Can H₆⁵⁺ as a twisted trigonal prism hold together at any size?

Nuclei 1–3 (charge 1) are at height z = 0.5a, 0.6a from the z axis, at azimuths 15°, 135° and 255°; nuclei 4–6 (charge 1) are at height z = −0.5a, 0.6a from the z axis, at azimuths −15°, 105° and 225°. They are held fixed. An electron in ℝ³, at distances r₁, …, r₆ from them, has H = −½Δ − 1/r₁ − … − 1/r₆ in atomic units. Does its ground energy E(a), plus the nuclear repulsion, ever fall below hydrogen's −0.5? If the charges are multiplied by t, below which t* does some size fall under the scaled atom's −0.5t²?

Bounds are rounded outwards (lower ones down, upper ones up), with coefficients of −1/a² rounded up and sizes after "up to" rounded down. The gap comes from the printed bounds.

The point group D₃ makes all 6 sites equivalent. The repulsion is u/a with u = 6/1.04 + 3/1.05 + 3/1.31 + 3/1.53, which with exact distances is between 12.8 and 12.9. So H₆⁵⁺ can be bound only where B = a(−0.5 − E) exceeds u.

Large a. For any vector field F, ‖∇ψ + Fψ‖² ≥ 0 shows that E is above the least value of W = potential + ½div F − ½F². Take F radial, of size Z(1 − r²/(0.51a)²), within 0.51a of each nucleus Z, and zero elsewhere. There the other charges Z′, at distances xa, attract by at most Φ/a + Gr/a², with Φ = Σ Z′/x and G = Σ Z′/(x(x − 0.51)). So W ≥ −Z²/2 − Φ/a − Gr/a² + (Z²r²/2 − 2Zr)/(0.51a)². Minimizing over r leaves −Z²/2 − Φ/a − (2 + 0.2601G/Z)²/(0.5202a²). Outside, W is harmonic, and it jumps up on leaving a sphere, so it is no lower. With exact distances and Φ and G rounded up, E is above this:
site 1: Φ = 2/1.04 + 1/1.05 + 1/1.31 + 1/1.53 ≈ 4.3 and G = 2/(1.04×0.529) + 1/(1.05×0.537) + 1/(1.31×0.801) + 1/(1.53×1.02) ≈ 7.01, giving −0.5 − 4.3/a − 28.2/a².

Small a. E rises with a (Lieb–Simon) from the united atom's −18, so B ≤ u up to a = 12.8/17.5 ≥ 0.73. Birman–Schwinger floors carry that on. They keep 2 shells of Sturmians a site, and overstate the attraction by giving all later shells the next one's strength, 1/3:
E(0.73) ≥ −6.73 covers a ≤ 12.8/6.23, so up to 2.
E(2) ≥ −3.77 covers a ≤ 12.8/3.27, so up to 3.9.
From 3.9 on, the large-a formula gives B ≤ 11.6 ≤ 12.8. So no size of this H₆⁵⁺ is bound. With 1 shell the steps only get to 2.2. It takes 2 steps with 2 shells (40 ms) and 2 steps with 3 shells (30 ms).

Charges times t, at size a/t, have t² times the energy and t³ times the repulsion, so t* = sup B/u. (Below it the cluster beats one atom and bare nuclei, though it may still break up in other ways.) The floors below use 14 shells, or where starred Neumann bracketing with a sphere around each nucleus. Between rows E rises, and a²E lies above its chord, being a minimum of functions linear in a. That gives a ceiling on B throughout the stretch from the row before. The last column, from Gaussians, is uncertified.
a | E ≥ | B ≤ | B ≤, throughout | B ≈
0.5 | −8.417 | 3.96 | 4.21 | 3.96
1 | −5.343 | 4.85 | 4.85 | 4.84
1.5 | −3.941 | 5.17 | 5.17 | 5.16
2 | −3.135 | 5.27 | 5.27 | 5.27
2.5 | −2.611 | 5.28 | 5.29 | 5.27
3 | −2.243 | 5.23 | 5.28 | 5.22
4 | −1.763 | 5.06 | 5.23 | 5.04
5 | −1.470 | 4.85 | 5.06 | 4.82
6 | −1.281 | 4.69 | 4.85 | 4.62
8 | −1.077 | 4.62 | 4.73 | 4.39
10 | −0.9834 | 4.84 | 4.84 | 4.32
12 | −0.9351 | 5.23 | 5.23 | 4.31
15 | −0.9024 | 6.04 | 6.04 | 4.30
20 | −0.7826* | 5.66 | 6.07 | 4.30
Beyond 20, the large-a formula gives B ≤ 5.71. At a = 2.5 a Sturmian trial function has E ≤ −2.607, so B reaches 5.26. The ceiling 6.07 comes from 15 ≤ a ≤ 20, where B is really about 4.30, so most of the slack there is in the floors. So 5.26/12.9 ≤ t* ≤ 6.07/12.8, or t* is in [0.407, 0.475], a gap of 17% of the lower end.